The hyperfine ground state of a quantum dot with 104 nuclei

A spin 1/2, S₁, has H = Σ A S₁·I (model values, MHz) with 1 × ²⁷Al (I = 5/2, A = 50), 1 × ⁷⁵As (I = 3/2, A = 24), 4 × ¹¹⁵In (I = 9/2, A = 15), 24 × ¹¹⁵In (I = 9/2, A = 6), 24 × ¹¹⁵In (I = 9/2, A = 2) and 50 × ⁷⁵As (I = 3/2, A = 1). Bound the lowest energy E₀.

Bounds are rounded outwards (lower ones down, upper ones up), term by term in the sums for δ and for the coupled state. Errors come from the printed bounds.

E₀ is at least the sum of the minima of H's parts, and for spins a ≤ b a dot product lies between −a(b+1) and ab. Nucleus by nucleus, E₀ ≥ −50×(1/2)×(5/2 + 1) − 24×(1/2)×(3/2 + 1) − 4×15×(1/2)×(9/2 + 1) − 24×6×(1/2)×(9/2 + 1) − 24×2×(1/2)×(9/2 + 1) − 50×1×(1/2)×(3/2 + 1) = −873.

Call the groups' total spins S₂ to S₇. A star of bonds has no sign problem, so by Perron–Frobenius the ground state has each at its largest size, K = 5/2 for S₂, 3/2 for S₃, 4×9/2 = 18 for S₄, 24×9/2 = 108 for S₅, 24×9/2 = 108 for S₆ and 50×3/2 = 75 for S₇. Lieb–Mattis gives its total spin, S = |5/2 + 3/2 + 18 + 108 + 108 + 75 − 1/2| = 625/2. The collinear state gives E₀ ≤ −(1/2)×(50×5/2 + 24×3/2 + 15×18 + 6×108 + 2×108 + 1×75) = −685, and group by group E₀ ≥ −50×(1/2)×(5/2 + 1) − 24×(1/2)×(3/2 + 1) − 15×(1/2)×(18 + 1) − 6×(1/2)×(108 + 1) − 2×(1/2)×(108 + 1) − 1×(1/2)×(75 + 1) = −734.

Slice the couplings into nested layers, each with one coupling to a sum of spins S(…):
  26 S₁·S₂ ≥ −26×(1/2)×(5/2 + 1) = −45.5
  9 S₁·S(2,3) ≥ −9×(1/2)×(4 + 1) = −22.5
  9 S₁·S(2,3,4) ≥ −9×(1/2)×(22 + 1) = −103.5
  4 S₁·S(2,3,4,5) ≥ −4×(1/2)×(130 + 1) = −262
  S₁·S(2…6) ≥ −1×(1/2)×(238 + 1) = −119.5
  S₁·S(2…7) ≥ −1×(1/2)×(313 + 1) = −157
So E₀ ≥ −710.

For spin 1/2 and A > 0 the ground state has every group up and the central spin down, mixed with single flip-flops. Its energy is −ΣAK/2 − δ, where the secular equation reads δ = Σ A²K/(2ΣAK + 2δ − A). Here 2ΣAK = 2740 and A²K = 50²×5/2 = 6250, 24²×3/2 = 864, 15²×18 = 4050, 6²×108 = 3888, 2²×108 = 432, 1²×75 = 75. The right side falls with δ, so upper and lower bounds alternate, starting from half the largest A:
  δ ≤ 25 gives δ ≥ 6250/2740 + 864/2766 + 4050/2775 + 3888/2784 + 432/2788 + 75/2789 ≥ 2.281 + 0.312 + 1.459 + 1.396 + 0.154 + 0.026 = 5.628
  δ ≥ 5.628 gives δ ≤ 6250/2701.256 + 864/2727.256 + 4050/2736.256 + 3888/2745.256 + 432/2749.256 + 75/2750.256 ≤ 2.314 + 0.317 + 1.481 + 1.417 + 0.158 + 0.028 = 5.715
  δ ≤ 5.715 gives δ ≥ 6250/2701.43 + 864/2727.43 + 4050/2736.43 + 3888/2745.43 + 432/2749.43 + 75/2750.43 ≥ 2.3135 + 0.3167 + 1.48 + 1.4161 + 0.1571 + 0.0272 = 5.7106
  δ ≥ 5.7106 gives δ ≤ 6250/2701.4212 + 864/2727.4212 + 4050/2736.4212 + 3888/2745.4212 + 432/2749.4212 + 75/2750.4212 ≤ 2.3136 + 0.3168 + 1.4801 + 1.4162 + 0.1572 + 0.0273 = 5.7112
So E₀ ≥ −(2740/4 + 5.7112) = −690.7112, and E₀ ≤ −690.7106.

From above, couple spins of sizes a and b to c (a ⊗ b → c), step by step. In a coupled state Sᵢ acts as gᵢS(X) (projection theorem), with g = 1 at first. Joining X to Y adds the energy G times the product S(X)·S(Y), where G = Σ A gᵢgⱼ over the bonds between them:
  Align S(2,3,4,5) to 130: g = 3/260 for spin 3/2, 1/52 for spin 5/2, 9/65 for spin 18 and 54/65 for spin 108.
  Align S(6,7) to 183: g = 25/61 for spin 75 and 36/61 for spin 108.
  S₁ with S(2,3,4,5), 1/2 ⊗ 130 → 259/2: product (16899.75 − 0.75 − 17030)/2 = −65.5, G = 50×(1/52) + 24×(3/260) + 15×(9/65) + 6×(54/65) = 8.3, energy −543.65; g scales by (0.75 − 65.5)/16899.75 = −1/261 and 262/261.
  S(1…5) with S(6,7), 259/2 ⊗ 183 → 625/2: product (97968.75 − 16899.75 − 33672)/2 = 23698.5, G = 2×(−1/261)×(36/61) + 1×(−1/261)×(25/61) = −97/15921, energy < −144.38.
So E₀ ≤ −543.65 − 144.38 = −688.03, with S = 625/2.

Diagonalizing 7 states certifies −690.7110 ≤ E₀ ≤ −690.7109 MHz. Measured from the upper end, and relative to the 5.7109 that it gains below the collinear state, the errors are 3192% for nuclei, 758% for groups, 338% for layers, <0.01% for δ's lower bound on E₀ and 47% for the coupled state. At total Sᶻ = 625/2, ⟨Sᶻ⟩ ≈ −0.496 for S₁, 2.498 for S₂, 1.500 for S₃, 17.999 for S₄, 107.999 for S₅, 108.000 for S₆ and 75.000 for S₇.